Diffusion coefficient of a generalized exclusion process with up to 3 particles a site

Each site of an infinite chain holds 0 to 3 particles. Strings of adjacent sites change at these rates:
10 ⇌ 01: 3 both ways
11 ⇌ 02: 1 both ways
12 ⇌ 03: 3 both ways
20 ⇌ 11: 1 both ways
21 ⇌ 12: 1 both ways
22 ⇌ 13: 2 both ways
30 ⇌ 21: 3 both ways
31 ⇌ 22: 2 both ways
32 ⇌ 23: 1 both ways
In equilibrium the sites are independent, and 0, 1, 2, 3 have probabilities 1/4, 1/4, 1/4, 1/4. Particles are conserved, so there is no gap: if nothing else is conserved, hydrodynamics predicts that a wave of small wave number k relaxes at the rate Dk². Bound the Green–Kubo coefficient D.

Bounds are rounded outwards (lower ones down, upper ones up). Percentages come from the printed bounds, and the one after “at least” is rounded down.

The density is 3/2, and the particle number's variance per site is χ = 5/4. By the Varadhan–Spohn formula, Dχ is the infimum of ΣPc(d + δG)². The sum is over the forward moves, of probability P, rate c and particle displacement d, and δG is the change in any weighted count G of local patterns. G = 0 gives Dχ ≤ (1/16)(3) + (1/16) + (1/16)(3) + (1/16) + (1/16) + (1/16)(2) + (1/16)(3) + (1/16)(2) + (1/16) = 17/16, so D ≤ 17/20.

Upper bounds. Let N count a pattern, with * for any site. Scaling one count optimally removes b²/A, where b = ΣPc·d·δG and A = ΣPc·δG². For G = N(13) − N(31), the flux Pc splits by (d, δG) as (1, −2): 1/128, (1, −1): 5/32, (1, 0): 149/256, (1, 1): 39/128, (1, 2): 3/256. The distinct gains from a pattern of up to 2 sites that contains no 0, alone or less its mirror image:
G | b | A | D ≤
N(12) | −3/64 | 67/128 | 0.8467
N(13) | 5/64 | 49/128 | 0.8373
N(23) | −1/16 | 31/128 | 0.8371
N(12) − N(21) | −3/32 | 43/64 | 0.8396
N(13) − N(31) | 5/32 | 69/128 | 0.8138
N(23) − N(32) | −1/8 | 61/128 | 0.8238
Together, N(13) − N(31) and N(23) − N(32) have A = [[69,−34], [−34,61]]/128 and b = (5/32, −1/8). The weights −A⁻¹b = (−0.221, 0.139) remove b·A⁻¹b, and give D ≤ 0.8085.

Lower bounds. Take other reversible rates a, of either sign, on the same moves, such that forward minus backward rates in a window equal h(window less its last site) − h(window less its first). Then ΣPa·δG = 0 for every G, and Cauchy–Schwarz gives Dχ ≥ (ΣPad)²/Σ(Pa²/c).
With each rule padded to 2 sites, take a = 2 for 10→01, 1 for 11→02, 3 for 12→03, 1 for 20→11, 2 for 21→12, 1 for 22→13, 3 for 30→21, 1 for 31→22, 2 for 32→23. Then h = 2[1] + [2] + 3[3], where brackets test a pattern. So Dχ ≥ (1)²/(55/48), and D ≥ 192/275.

Optimizing over all patterns, or all such rates, within a window:
sites | independent choices of a | D ≥ | D ≤ | seconds
2 | 3 | 0.6992 | 0.8081 | 0.01
3 | 3 | 0.6992 | 0.8049 | 0.06
4 | 24 | 0.7955 | 0.8045 | 1
5 | 78 | 0.7977 | – | 1

So 0.7977 ≤ D ≤ 0.8045, a width of 0.85% of the upper bound. The uncorrelated estimate G = 0 is too high by at least 5.6%. With the same rates at other densities (a on 4 sites, G on 3):
density | bound from G = 0 | D ≥ | D ≤
51/410 | 2.107 | 2.105 | 2.106
9/20 | 1.278 | 1.265 | 1.268
51/20 | 0.8939 | 0.8409 | 0.8441
1179/410 | 0.9750 | 0.9585 | 0.9591